Lowest energy at 4 flux quanta per cell in an oblique lattice with plane group p1

A spinless charge in the infinite plane has H = (−i∇ − A)² + V, with

V = 0.2 C₁ − 0.2 C₂ + 0.1 C₃
C₁ = cos x
C₂ = cos y
C₃ = sin(x − y)

The coordinates are the phases bᵢ·r of the cell's reciprocal basis, so ∇² = ∂x² + 0.5∂x∂y + 2∂y², with energies in units of ħ²b₁²/2m. Reciprocal vectors G = (h, j) have integer entries, and |G|² = h² + 0.5hj + 2j². Lengths are in units of 1/b₁. The field B = curl A is uniform, and B times the cell's area is 2π × 4. Bound the bottom E₀ of the spectrum.

Bounds are rounded outwards (lower ones down, upper ones up) unless marked ≈, and the factors exp(−X/2) and √(1 − exp(−X)) below are rounded up. Percentages come from the printed numbers.

The cell's area is 4π²/√1.9375, so B ≈ 0.88613722, and without V the Landau levels are (2n + 1)B. Term by term V ≥ −(0.2×1 + 0.2×1 + 0.1×1) = −0.5, and subdividing the cell proves V ≥ v = −0.441. Hence E₀ ≥ B + v ≥ 0.445. By the diamagnetic inequality, E₀ is also at least its value with no field, which plane waves put above −0.032. To mix the two, let K = (−i∇ − A)² ≥ B and write H = 0.9K + (0.1K + V). The bracket is at least the bottom of −0.1∇² + V, which plane waves put above −0.202. So E₀ ≥ 0.9B − 0.202 ≥ 0.595, better than either.

Let P project on the lowest Landau level. It turns a wave exp(iG·r) into exp(−X/2) times a unitary, with X = |G|²/2B. These are the waves of V and V²:

wave | G² | sum of coefficients' sizes ≤ | X | exp(−X/2) ≤
C₁ | 1 | 1 | 0.5642 | 0.755
C₂ | 2 | 1 | 1.128 | 0.569
C₃ | 2.5 | 1 | 1.411 | 0.494
C₄ = sin x | 1 | 1 | 0.564 | 0.755
C₅ = sin y | 2 | 1 | 1.13 | 0.569
C₆ = cos(x − y) | 2.5 | 1 | 1.411 | 0.494
C₇ = cos(x + y) | 3.5 | 1 | 1.975 | 0.373
C₈ = cos 2x | 4 | 1 | 2.26 | 0.324
C₉ = sin(2x − y) | 5 | 1 | 2.8212 | 0.244
C₁₀ = sin(x − 2y) | 8 | 1 | 4.51 | 0.105
C₁₁ = cos 2y | 8 | 1 | 4.51 | 0.105
C₁₂ = cos(2x − 2y) | 10 | 1 | 5.64 | 0.060

So ‖PVP‖ ≤ 0.2×0.755 + 0.2×0.569 + 0.1×0.494 = 0.3142. Each wave leaks out of the level with amplitude √(1 − exp(−X)), so the squared coupling to higher levels is at most (0.2×0.657 + 0.2×0.823 + 0.1×0.87)² ≤ 0.147. It's also at most ‖PV²P‖, and
V² = 0.045 − 0.02 C₄ − 0.02 C₅ − 0.04 C₆ − 0.04 C₇ + 0.02 C₈ + 0.02 C₉ − 0.02 C₁₀ + 0.02 C₁₁ − 0.005 C₁₂
makes that at most 0.045 + 0.02×0.755 + 0.02×0.569 + 0.04×0.494 + 0.04×0.373 + 0.02×0.324 + 0.02×0.244 + 0.02×0.105 + 0.02×0.105 + 0.005×0.06 ≤ 0.123. The two blocks of H are at least B − 0.3142 ≥ 0.5719 and 3B + v ≥ 2.2174. The 2×2 matrix with that diagonal and squared coupling 0.123 gives E₀ ≥ 0.500, which is no improvement. From above, the level's Gaussian state damps each wave by exp(−X). Centred at (1, 11/6)π, where C₁ ≈ −1.000, C₂ ≈ 0.866 and C₃ ≈ −0.500, it gives E₀ ≤ 0.705.

The unitaries for (1, 0) and (0, 1) commute up to exp(±2πi × 1/4), so they reduce to 4×4 clock and shift matrices, times phases exp(iθ₁) and exp(iθ₂). Now let P keep N levels. At each θ, Ritz's method gives an upper bound. Any E < (2N + 1)B + v is a lower one if no eigenvalue falls below it on subtracting [PV²P − (PVP)²]/[(2N + 1)B + v − E] (Schur). The best state's energy is stationary in θ, so a grid of half-spacing δ misses it by at most ½Σ|V(G)|(|h| + |j|)²δ² ≈ 0.400δ², an allowance that the lower bounds include.

N | (2N + 1)B + v | E₀ ≥ | E₀ ≤ | width/(B − E₀) | allowance for θ | time
1 | 2.22 | 0.673 | 0.691 | 8.7% | 8.5×10⁻⁵ | 0.2 s
2 | 3.99 | 0.6787 | 0.6822 | 1.7% | 8.5×10⁻⁵ | 0.2 s
4 | 7.53 | 0.67940 | 0.67958 | 0.087% | 9.4×10⁻⁶ | 0.4 s
8 | 14.62 | 0.6794224 | 0.6794322 | 0.0047% | 9.4×10⁻⁶ | 0.7 s

So 0.6794224 ≤ E₀ ≤ 0.6794322, and the lattice lowers the energy by between 0.2067050 and 0.2067149. The lowest level's upper bound alone finds 94% of the proved 0.2067050. At other fields:

flux quanta | B | E₀ | B − E₀
0 | 0 | [−0.032, −0.031] | [0.031, 0.032]
2 | 0.4431 | [0.296, 0.298] | [0.145, 0.148]
4 | 0.88613722 | [0.6794224, 0.6794322] | [0.2067050, 0.2067149]
8 | 1.7723 | [1.484, 1.485] | [0.287, 0.289]